The saturation field of the spin-½ Heisenberg cross-coupled ladder with four-spin exchange

Each cell n ∈ ℤ has spins aₙ and bₙ of length ½ (ħ = 1), and

H = H₀ − h Sᶻ_total, with H₀ = Σₙ [aₙ·aₙ₊₁ + bₙ·bₙ₊₁ + aₙ·bₙ + 0.5 (aₙ·bₙ₊₁ + bₙ·aₙ₊₁) − 2 (aₙ·aₙ₊₁)(bₙ·bₙ₊₁)].

Bracket h_sat, the least h at which the polarized state is a ground state.

Bounds and percentage ranges are rounded outwards (lower ends down, upper ends up), sometimes with a tiny safety margin. Excesses come from the printed numbers.

The polarized state has ⟨H₀⟩ = 3 × 1/4 + 2 × 0.5 × 1/4 − 2 × 1/16 = 0.875 per cell. A magnon (one spin lowered by a step) of momentum k costs an eigenvalue of h + T, where the Hermitian matrix T has

T_aa = −1.5 + 0.5 cos k, T_bb = −1.5 + 0.5 cos k, T_ab = 0.5 + 0.5 cos k.

With u = cos k, det(h + T) = (h − 2)(h + u − 1). The largest root in h is the same at every k (a flat band). Below it a magnon lowers the energy, so h_sat ≥ h₁ = 2.

N magnons that change H₀ by E prove h_sat ≥ −E/N. On Bloch sums of the magnon pairs a₁b₁, a₁b₂, b₁a₂ and b₁a₃ with momentum 0, H₀ changes by [[−4, 1.5, 1.5, 0], [1.5, −3, −0.5, 0], [1.5, −0.5, −3, 0.5], [0, 0, 0.5, −3]], with lowest level at most −5.9053, so h_sat ≥ 2.9526, above h₁. Each row below limits the span from the first magnon to the last, in sites ordered a₁, b₁, a₂, …, which cramps the larger N.

N | greatest span | states | momentum | mean span | h_sat ≥ | above h₁?
2 | 48 | 96 | 0 | 1.5 | 2.9742 | yes
3 | 24 | 552 | 0.96π | 12.8 | 2.6374 | yes
4 | 16 | 1120 | 0 | 10.2 | 2.9141 | yes
5 | 12 | 990 | 0.79π | 9.7 | 2.5803 | yes
6 | 12 | 1584 | 0 | 10.4 | 2.5307 | yes

The two magnons favour a₁b₁ (53%), a₁b₂ (23%) and b₁a₂ (23%), with the rest spread over other configurations.

From above, H is the sum of the translates of

K = a₁·a₂ + b₁·b₂ + (1/2) (a₁·b₁ + a₂·b₂ + a₁·b₂ + b₁·a₂) − 2 (a₁·a₂)(b₁·b₂) − h[(1/2) (aᶻ₁ + aᶻ₂ + bᶻ₁ + bᶻ₂)],

whose polarized state lies below all its states with 1, 2, 3 and 4 magnons beyond h ≈ 2.000, 3.50000, 0.667 and 0.000, so h_sat ≤ 3.50001. Longer runs of sites, and added terms that cancel between translates, give these upper bounds:

best cluster tried of each length | equal shares | best terms added | excess over 2.9742 | time
a₁…b₂ | 3.50001 | 3.50001 | 18% | 0.05 s
a₁…a₃ | 3.795 | 3.214 | 8.1% | 0.08 s
a₁…b₃ | 3.628 | 3.065 | 3.1% | 0.09 s
a₁…a₄ | 3.745 | 3.007 | 1.1% | 0.1 s
a₁…b₄ | 3.565 | 3.00001 | 0.87% | 0.3 s
a₁…a₅ | 3.631 | 2.9820 | 0.26% | 2 s

So 2.9742 ≤ h_sat ≤ 2.9820, which exceeds h₁ by 48.7 to 49.1%. The lower bound comes from the row with N = 2 and greatest span 48, and the upper from the row a₁…a₅, by separate certificates that are not printed.

With coupling g on (aₙ·aₙ₊₁)(bₙ·bₙ₊₁), and 2, 3 and 4 magnons kept within spans of only 32, 16 and 10 sites, which can understate or hide their binding:

g | h₁ | reached at | from 2 to 4 magnons | best upper bound on a₁…b₄
−0.5 | 2.75 | k = π | not needed | 2.7501
−1 | 2.5 | k = π | 2.7335 (N = 2) | 2.7872
−3 | 2 | k = 0 | 3.2765 (N = 2) | 3.2894
−4 | 2 | k = 0 | 3.5979 (N = 2) | 3.6074
−6 | 2 | k = 0 | 4.2633 (N = 2) | 4.2766